A separable force with a repulsive part

(a) An s wave u(r), with u(0) = 0, has the energy ∫u′² − g(∫Au)² + h(∫Bu)², where A = e^(−r/2) − e^(−r), B = e^(−2r), g = 36 and h = 48. Enclose its lowest energy E₀.
(b) As in (a), with h = 200.

Bounds are rounded outwards (lower ones down, upper ones up), and the test's values are rounded towards 1. Gaps and percentages come from the rounded numbers as printed.

(a) Dropping both positive terms, E₀ ≥ −g∫A² = −36(1 − 2/3 − 2/3 + 1/2) = −6. To keep the kinetic energy, let [·, ·] be the form of the inverse of κ² − d²/dr², so that [e^(−ar), e^(−br)] = 1/((a + b)(a + κ)(b + κ)). By Cauchy–Schwarz, E₀ ≥ −κ² exactly when g([A, A] − [A, B]²/(1/h + [B, B])) ≤ 1.

Without the repulsion, κ = 5/2 passes, as g[A, A] = 36(1/9 − 4/63 − 4/63 + 2/49) = 44/49 ≤ 1. So E₀ ≥ −25/4.

At κ = 7/3, [A, A] = 36/289 − 6/85 − 6/85 + 9/200 = 1641/57800, [A, B] = 36/1105 − 3/130 = 21/2210 and [B, B] = 9/676. The test gives 36(1641/57800 − (21/2210)²/(277/8112)) ≤ 0.927, so E₀ ≥ −49/9.

At κ = 11/5, [A, A] = 100/729 − 25/324 − 25/324 + 25/512 = 11825/373248, [A, B] = 20/567 − 25/1008 = 95/9072 and [B, B] = 25/1764. The test gives 36(11825/373248 − (95/9072)²/(247/7056)) ≥ 1.027, so E₀ < −121/25.

So −5.45 ≤ E₀ ≤ −4.84, a gap of 12% of the binding energy. Numerically (uncertified) E₀ ≈ −4.994. On the same scale the lower bounds −6.00, −6.25 and −5.45 miss it by 20%, 25% and 9.1%, and the upper by 3.1%.

(b) Dropping both positive terms, E₀ ≥ −g∫A² = −36(1 − 2/3 − 2/3 + 1/2) = −6.

Without the repulsion, κ = 5/2 passes, as g[A, A] = 36(1/9 − 4/63 − 4/63 + 2/49) = 44/49 ≤ 1. So E₀ ≥ −25/4.

At κ = 9/4, [A, A] = 16/121 − 32/429 − 32/429 + 8/169 = 1864/61347, [A, B] = 32/935 − 16/663 = 368/36465 and [B, B] = 4/289. The test gives 36(1864/61347 − (368/36465)²/(1089/57800)) ≤ 0.9, so E₀ ≥ −81/16.

At κ = 2, [A, A] = 4/25 − 4/45 − 4/45 + 1/18 = 17/450, [A, B] = 1/25 − 1/36 = 11/900 and [B, B] = 1/64. The test gives 36(17/450 − (11/900)²/(33/1600)) ≥ 1.099, so E₀ < −4.

So −5.07 ≤ E₀ ≤ −4.00, a gap of 24% of the binding energy. Numerically (uncertified) E₀ ≈ −4.472. On the same scale the lower bounds −6.00, −6.25 and −5.07 miss it by 34%, 40% and 13%, and the upper by 11%.